Certifying the spin gap of a C₈H₈ non-Kekulé diradical with one pentagon in the Hubbard model

The molecule is C₈H₈, with the SMILES [CH2]C([CH2])=C1C=CC=C1. Its eight carbons, numbered in that order, have one π orbital each, and the eight bonds are 1–2–3, 4–5–6–7–8, 2–4 and 4–8. The Hamiltonian is H = −t Σ hᵢⱼ + U Σ nᵢ↑nᵢ↓, where hᵢⱼ = Σσ (c†ᵢσ cⱼσ + h.c.) hops along a bond. Here t = 1 and U = 1.5, so energies are in units of t.

For eight π electrons in this finite lattice model, E(S) is the lowest energy with total spin S. Which spin lies lowest, and by how much?

Bounds are rounded outwards (lower ones down, upper ones up). Gaps and ratios come from the rounded numbers.

The Hückel levels are −2.21051, −1.50467, −0.61803, −0.50428, 0, 1.15538, 1.61803 and 2.06408, so eight free electrons close a shell below a gap of 0.50428. Atom by atom, the frontier orbitals are (0.31, 0.16, 0.31, −0.55, −0.22, 0.44, 0.44, −0.22) at −0.50428 and (0.71, 0, −0.71, 0, 0, 0, 0, 0) at 0. The odd ring on atoms 4, 5, 6, 7 and 8 puts the graph outside Lieb's theorem. The table has the first four of the five possible spins.

S | multiplets | free electrons | E(S) ≤ (numerical eigenvector)
0 | 1,764 | −9.67 | −6.7745
1 | 2,352 | −9.17 | −6.7833
2 | 720 | −7.40 | −5.4329
3 | 63 | −4.27 | −3.1629

The trial states suggest Δ = E(0) − E(1) ≈ 0.0088, but a positive lower bound on Δ needs a lower bound on E(0) above −6.7833. We minimize ⟨H⟩ over moments for which ⟨A†B⟩ is a positive semidefinite matrix, and verify the dual solution in interval arithmetic. The sector enters as ⟨A†Z⟩ = 0 for Z = Σnᵢ − 8 and the total Sᶻ − S and S⁺, which annihilate a multiplet's top state. Moments are averaged over the four permutations of the atoms that preserve H. Rung 0 draws A and B from 1, cᵢσ, nᵢ, nᵢ↑nᵢ↓, cᵢ↑cᵢ↓ and the spins Sᵢ, and each later rung adds a family, all together with adjoints, spin-rotated images and i ↔ j.

rung | added | moments | seconds | E(0) ≥ | E(1) ≥ | Δ ≥ | Δ ≤
0 | – | 105 and 188 | 0.2 | −9.1243 | −9.1138 | −2.3410 | 2.3393
1 | nᵢ↓cᵢ↑ on the 8 atoms | 144 and 266 | 0.2 | −7.3641 | −7.0318 | −0.5808 | 0.2573
2 | Sᶻᵢcⱼ↑ + S⁻ᵢcⱼ↓ on the 8 bonds | 267 and 526 | 0.5 | −7.0161 | −6.8962 | −0.2328 | 0.1217
3 | Sᶻᵢcₖ↑ + S⁻ᵢcₖ↓ on the 10 pairs i, k two bonds apart | 489 and 1048 | 2.2 | −6.8867 | −6.8351 | −0.1034 | 0.0606
4 | c†ⱼ↓cᵢ↑cᵢ↓ on the 8 bonds | 719 and 1536 | 4.7 | −6.8813 | −6.8254 | −0.0980 | 0.0509
5 | nᵢcⱼ↑ on the 8 bonds | 1005 and 2118 | 12 | −6.8603 | −6.8059 | −0.0770 | 0.0314
6 | c†ᵢσ cⱼσ′ and cᵢσ cⱼσ′ on the 8 bonds | 1081 and 2332 | 15 | −6.8599 | −6.8055 | −0.0766 | 0.0310

No rung proves Δ > 0: the last leaves 0.0854 between the bounds on E(0), which is 9.7 times the expected gap. Here the sectors are small enough for verified Cholesky factorizations of H − E. With the numerical eigenvectors they give −6.7746 ≤ E(0) ≤ −6.7745 and −6.7834 ≤ E(1) ≤ −6.7833, so 0.0087 ≤ Δ ≤ 0.0089. They also give E(S) ≥ −5.4330 for every remaining spin, so the ground state is a triplet. The differences of each rung's two lower bounds, −0.3323, −0.1199, −0.0516, −0.0559, −0.0544 and −0.0544 from rung 1 on, are only estimates, and rungs 1, 2, 3, 4, 5 and 6 have the sign opposite to the trial states'.

Fixing Sᶻ = 0 alone could never prove this order, since the triplet has such a component too. At rung 5 the bound with no condition on the spin is −6.8786, against −6.8603 for S = 0.

Some uncertified moments at rung 6, beside the symmetry-averaged trial states', are:

moment | S = 0, optimum | S = 0, trial | S = 1, optimum | S = 1, trial
⟨Sᶻ₁⟩ | 0.000 | 0.000 | 0.330 | 0.335
⟨Sᶻ₂⟩ | 0.000 | 0.000 | −0.049 | −0.053
⟨Sᶻ₄⟩ | 0.000 | 0.000 | 0.172 | 0.190
⟨Sᶻ₅⟩ | 0.000 | 0.000 | 0.006 | −0.009
⟨Sᶻ₆⟩ | 0.000 | 0.000 | 0.102 | 0.105
⟨h₁₂⟩ | 1.173 | 1.167 | 1.151 | 1.151
⟨h₂₄⟩ | 0.892 | 0.897 | 0.928 | 0.932
⟨h₄₅⟩ | 1.050 | 1.102 | 0.917 | 0.899
⟨h₅₆⟩ | 1.266 | 1.357 | 1.457 | 1.515
⟨h₆₇⟩ | 1.121 | 1.175 | 0.846 | 0.795
electrons per orbital at −1.50467 | 1.961 | 1.953 | 1.964 | 1.962
electrons per orbital at −0.61803 | 1.704 | 1.970 | 1.876 | 1.945
electrons per orbital at −0.50428 | 1.560 | 1.852 | 1.057 | 1.000
electrons per orbital at 0.00000 | 0.683 | 0.146 | 0.997 | 1.000

For other values of U the first rungs give these lower bounds on Δ.

U | E(1) ≤ | E(0) ≤ | difference | rung 1 | rung 2 | rung 3 | rung 4 | rung 5 | rung 6
1 | −7.509 | −7.666 | −0.157 | −0.448 | −0.232 | −0.175 | −0.174 | −0.165 | −0.165
2 | −6.128 | −6.034 | 0.094 | −0.719 | −0.283 | −0.111 | −0.106 | −0.079 | −0.078
4 | −4.194 | −4.150 | 0.044 | −1.046 | −0.417 | −0.167 | −0.163 | −0.136 | −0.134
8 | −2.395 | −2.380 | 0.015 | −1.001 | −0.352 | −0.137 | −0.134 | −0.114 | −0.110
16 | −1.247 | −1.240 | 0.007 | −0.656 | −0.189 | −0.065 | −0.064 | −0.055 | −0.054